Ground-state bootstrap of an anharmonic well in a magnetic field

A spinless particle of unit mass and charge moves in ℝ², with ħ = 1, in a uniform field B = 0.5 across the plane. H = ½(p − A)² + V, with A = ½B(−y, x) and
  V = x⁴ − 2y² + y⁴ − 0.1xy².
Bound the ground energy E₀ on both sides.

Bounds, including those on V and trial energies, are rounded outwards (lower ones down, upper ones up). Widths, growth factors and percentages come from the printed numbers, and keep two significant digits.

Expanded,
  H = 0.5p_x² + 0.5p_y² − 0.25xp_y + 0.25yp_x + x⁴ + y⁴ − 0.1xy² + 0.03125x² − 1.96875y².
Means are averaged over the symmetry y → −y with complex conjugation. The equations of motion are
  i[H, x] = p_x + 0.25y
  i[H, y] = p_y − 0.25x
  i[H, p_x] = 0.25p_y − 4x³ + 0.1y² − 0.0625x
  i[H, p_y] = −0.25p_x − 4y³ + 0.2xy + 3.9375y
and stationarity gives
  O = y: ⟨p_y⟩ − 0.25⟨x⟩ = 0
  O = p_x: (20⟨p_y⟩ − 320⟨x³⟩ + 8⟨y²⟩ − 5⟨x⟩)/80 = 0
  O = xy: ⟨xp_y⟩ + ⟨yp_x⟩ − 0.25⟨x²⟩ + 0.25⟨y²⟩ = 0
  O = xp_x: (80⟨p_x²⟩ + 20⟨xp_y⟩ + 20⟨yp_x⟩ − 320⟨x⁴⟩ + 8⟨xy²⟩ − 5⟨x²⟩)/80 = 0
  O = yp_y: (80⟨p_y²⟩ − 20⟨xp_y⟩ − 20⟨yp_x⟩ − 320⟨y⁴⟩ + 16⟨xy²⟩ + 315⟨y²⟩)/80 = 0
No operator lowers the ground energy, so ⟨O†[H, O]⟩ ≥ 0:
  O = x − iy: −⟨xp_y⟩ + ⟨yp_x⟩ + 0.25⟨x²⟩ + 0.25⟨y²⟩ + 1 ≥ 0
  O = p_x + ip_y: (−20⟨p_x²⟩ − 20⟨p_y²⟩ + 320⟨x³p_y⟩ − 320⟨y³p_x⟩ + 16⟨xyp_x⟩ − 8⟨y²p_y⟩ + 5⟨xp_y⟩ + 315⟨yp_x⟩ + 480⟨x²⟩ + 480⟨y²⟩ − 8⟨x⟩ − 155)/80 ≥ 0
  O = p_x − ip_y: (20⟨p_x²⟩ + 20⟨p_y²⟩ − 320⟨x³p_y⟩ + 320⟨y³p_x⟩ − 16⟨xyp_x⟩ + 8⟨y²p_y⟩ − 5⟨xp_y⟩ − 315⟨yp_x⟩ + 480⟨x²⟩ + 480⟨y²⟩ − 8⟨x⟩ − 155)/80 ≥ 0
  O = p_x − ix: (−160⟨p_x²⟩ + 40⟨xp_y⟩ − 40⟨yp_x⟩ − 640⟨x⁴⟩ + 16⟨xy²⟩ + 950⟨x²⟩ + 85)/160 ≥ 0
  O = p_y − iy: (−160⟨p_y²⟩ + 40⟨xp_y⟩ − 40⟨yp_x⟩ − 640⟨y⁴⟩ + 32⟨xy²⟩ + 1590⟨y²⟩ − 16⟨x⟩ − 235)/160 ≥ 0
Products of x and p are Weyl-ordered.

The lowest Landau level and V ≥ −1.023, which a sum of squares proves, give E₀ ≥ −0.773. With mixed moments, H equals −0.46 + v†Gv, where the positive pivots of G's Gaussian elimination show that it is a sum of squares:
  v = (p_y, ip_x, y², x², iy, x, 1), G = [0.5, −0.139, 0, 0, −0.253, −0.125, 0; −0.139, 0.5, −0.038, 0.035, 0.125, 0.625, 0.013; 0, −0.038, 1, 0, −0.004, −0.05, −1.06; 0, 0.035, 0, 1, 0.004, 0, −0.391; −0.253, 0.125, −0.004, 0.004, 0.15125, 0.133, 0.002; −0.125, 0.625, −0.05, 0, 0.133, 0.81325, 0.035; 0, 0.013, −1.06, −0.391, 0.002, 0.035, 1.338], pivots ≈ 0.50, 0.46, 1.0, 1.0, 0.017, 0.025, 0.061
So E₀ ≥ −0.46.

By themselves, squares O†O with O above weight 2 add nothing, since their leading terms can't cancel. They count in the rows that impose both ⟨O†O⟩ ≥ 0 and ⟨O†[H, O]⟩ ≥ 0. The weights are 1 for x and y and 2 for each momentum. The table has the least and greatest ⟨H⟩ that the constraints allow, for all O up to a weight, from exactly checked semidefinite duals. The width between them is relative to E₀ − min V ≈ 1.58.

constraints | free moments | lower | upper | width | seconds
squares only | 16 | −0.38 | none | — | 0.01
both, weight 2 | 13 | −0.38 | 1.09 | 0.93 | 0.03
both, weight 3 | 27 | 0.521 | 0.80 | 0.18 | 0.1
both, weight 4 | 43 | 0.55935 | 0.632 | 0.046 | 0.5
both, weight 5 | 70 | 0.5597670 | 0.56007 | 1.9×10⁻⁴ | 2
both, weight 6 | 99 | 0.55977270 | 0.5597742 | 9.5×10⁻⁷ | 11

A trial state with 46 oscillator states a mode gives E₀ ≤ 0.55977284. With constraints left out at weight 5, each bound's distance from the opposite end of the best interval, [0.55977270, 0.55977284], grows by the factor in brackets:

restriction | lower | upper
momenta appear in no product | 0.509 (×8700) | 0.89 (×1100)
no product of two momenta | 0.55909 (×120) | 0.641 (×270)
no O above weight 2 mixes variables | 0.5582 (×270) | 0.576 (×55)
⟨O†[H, O]⟩ ≥ 0 only to weight 4, stationarity kept | 0.55935 (×72) | 0.632 (×240)
⟨O†O⟩ only to weight 4 | 0.559720 (×9.0) | 0.572 (×41)

With ⟨H⟩ at most the trial state's energy, the constraints bound other means, beside uncertified values.

mean of | certified at weight 5 | an optimum with squares only
L = xp_y − yp_x | [0.03220, 0.03223] | 0.078
x² + y² | [0.86132, 0.86136] | 1.44
x | [0.01936, 0.01938] | 0.023
x² − y² | [−0.29325, −0.29321] | −0.67
(x² + y²)² | [1.27182, 1.27189] | 2.07

The trial states (x + iy)ᵐ exp(−(x² + y²)/4v) have energies
  m = 0: 0.25/v − 1.9375v + 6v² ≤ 0.771 at v = 0.34
  m = 1: 0.5/v − 0.25 − 3.875v + 18v² ≤ 1.862 at v = 0.28
At B = 0, weight 5 and a trial state put the ground energy in [0.536755, 0.536761], so the diamagnetic shift is in [0.02301170, 0.02301784]. Keeping the zero-field state adds B²⟨x² + y²⟩/8 ≈ 0.02711, which is 18% above the shift's upper bound. In other fields, at weight 5:

B | E₀ | ⟨xp_y − yp_x⟩
0.25 | [0.54253, 0.54304] | [0.0159, 0.0161]
0.75 | [0.58819, 0.58844] | [0.0491, 0.0494]
1 | [0.62735, 0.62758] | [0.0672, 0.0675]